7 repelling beads joined by 11 springs

Classical beads a to g move in three dimensions. Each of the springs ab, ad, bc, bd, be, bf, bg, cd, de, df, dg has the energy r²/2, and each of the 21 pairs of beads adds 1/r³, r being their distance. Springs can cross. Enclose the lowest energy E₀.

Bounds are rounded outwards (lower ones down, upper ones up), the best c down, and energies in other dimensions up. Unless stated otherwise, gaps come from the printed bounds.

For any w > 0, 1/r³ ≥ m(w) − wr²/2 with m = (5/2)(w/3)^(3/5), and equality at w = 3/r⁵. Giving each pair a weight w leaves Σ m(w) plus a quadratic form in the positions, with the matrix Ω = L − L(w), where L is the springs' graph Laplacian and L(w) that of the weights. So Ω ⪰ 0 proves E₀ ≥ Σ m(w).

Equal weights. The degrees are 2, 6, 2, 6, 2, 2, 2, and det(λ − L) = λ(λ − 2)⁴(λ − 7)². Its lowest nonzero root, 2, must cover the eigenvalue 7w of L(w), so w = 0.2857 (rounded down) and E₀ ≥ 12.80.

Paths. There are 11, 10 pairs at graph distances D = 1, 2. Try w = c/D⁵. By Cauchy–Schwarz a pair's r² is at most D times the sum of r² along a shortest path, so it loads each spring there by c/D⁴, shared equally among such paths. The loads, divided by c, are
ab ad bc be bf bg cd de df dg: 1 + 2/16 = 1.125
bd: 1
Loads up to 1 keep Ω ⪰ 0, so c ≈ 0.8889. The unrounded c gives m ≈ 1.2050, 0.1506 and E₀ ≥ 14.76. Testing Ω directly allows c = 0.9275, for 15.14.

Free weights. E is convex in the Gram matrix of the beads, so its minimum in 6 dimensions is easy to find, and its unrounded distances give the best w, here rounded down.
pairs | D | r | w | m | r in 3D
ab ad bc be bf bg cd de df dg | 1 | 1.334 | 0.709 | 1.0521 | 1.37
bd | 1 | 1.117 | 1.72 | 1.7905 | 1.09
ac ae af ag ce cf cg ef eg fg | 2 | 1.916 | 0.116 | 0.3551 | 1.47–2.38
Ω has the diagonal 0.118, 0.735, 0.118, 0.735, 0.118, 0.118, 0.118, and exact elimination finds only the positive pivots 0.118, 0.02, 0.003, 0.01, 0.001, 0.001. So E₀ ≥ 15.86. Weights of 14 digits (<0.01 s) give 15.87, and with the best of 150 descents in 3D,
15.87 ≤ E₀ ≤ 16.56.

Relative to the upper bound, the gap is 23% with equal weights, 11% with paths, 8.6% with the best c and 4.2% with free weights. The relaxed optimum spans 5 dimensions (numerically), with Σx² = 1.84, 1.84, 1.84, 1.84, 0.624 along its principal axes. The trial has Σx² = 3.92, 3.92, 0.597. Of the gap, from unrounded values, under 0.1% is the quadratic form Ω, and the tangents lose over 99.9%, led by the rows of ac (97.0%) and ab (2.6%). The best energies found in 1D (32.60) and in 2D (18.30) obey the same bound.